Inner projections for two particles in a one-dimensional trap, with softened dipolar repulsion

Two particles in ℝ have H = ½(p₁² + p₂² + r₁² + r₂²) + V in oscillator units, with V = 3/(8 + r³) at distance r. E is the lowest level with even relative parity (as for bosons) and an unexcited centre of mass.

Bounds are rounded outwards (lower ones down, upper ones up). Gaps come from the printed numbers.

Write the state as f(r) times the free exp(−r²/4). On f, H = 1 + K + V, and means ⟨…⟩ have the weight exp(−r²/2). Here Krᵏ = k rᵏ − k(k − 1) rᵏ⁻², so Kr² = −2 + 2r² and Kr³ = −6r + 3r³. Its levels are 0, 2, 4, … ⟨Krᵏ⟩ = 0 and ⟨r⟩ = μ = √(2/π) ≈ 0.7978846 give ⟨r²⟩ = 1, ⟨r³⟩ = 2μ, ⟨r⁴⟩ = 3, ⟨r⁵⟩ = 8μ, ⟨r⁶⟩ = 15, ⟨r⁷⟩ = 48μ, ⟨r⁸⟩ = 105 and ⟨r⁹⟩ = 384μ.

Schwarz's inequality gives V ≥ |g⟩⟨g|/⟨g²/V⟩ for any g. Choosing g = (K − ε)f makes this weaker repulsion solvable: it lifts as many of K's levels above ε as the quadratic form G = ⟨fg⟩ + ⟨g²/V⟩ has negative directions. Try f = 1, with Kf = 0 and 1/V = (8 + r³)/3:
⟨(8 + r³)f²⟩ = ⟨8 + r³⟩ = 8 + 2μ.
So G ≈ 3.1986ε² − ε, negative from 0 to 0.313. Hence E − 1 ≥ 0.312.

At ε = 0.33, one level must be lifted:
f = 1 + 0.03r² − 0.0028r³
g = −0.39 + 0.0168r + 0.0501r² − 0.007476r³
⟨fg⟩ ≈ ⟨−0.39 + 0.0168r + 0.0384r² − 0.00588r³ + 0.00145596r⁴ − 0.00036456r⁵ + 0.0000209328r⁶⟩ ≈ −0.345224
⟨g²/V⟩ ≈ ⟨0.4056 − 0.034944r − 0.103455r² + 0.070739r³ + 0.00165551r⁴ − 0.0149295r⁵ + 0.00265392r⁶ + 0.000752939r⁷ − 0.000249698r⁸ + 0.0000186302r⁹⟩ ≈ 0.344952.
G ≈ −0.000272 < 0, so E − 1 ≥ 0.33. Bazley's projection on 1, 2, 4, 8 and 16 of K's eigenfunctions gives 0.312, 0.3294, 0.33040, 0.330488 and 0.33050564.

Building f from the first n of 1, r², r³, …, with Rayleigh–Ritz in the same, encloses E − 1. Gaps are relative to V's shift of this level, about 0.331.
n | lower | upper | gap | time
2 | 0.3294 | 0.3306 | 0.36% | 9 ms
3 | 0.33026 | 0.33052 | 0.079% | 10 ms
4 | 0.33040 | 0.33051 | 0.033% | 20 ms
6 | 0.330494 | 0.330506 | 0.0036% | 20 ms
8 | 0.33050539 | 0.33050585 | 0.00014% | 40 ms
12 | 0.3305058395 | 0.3305058434 | 1.2×10⁻⁶% | 70 ms
So 1.3305058395 ≤ E ≤ 1.3305058434.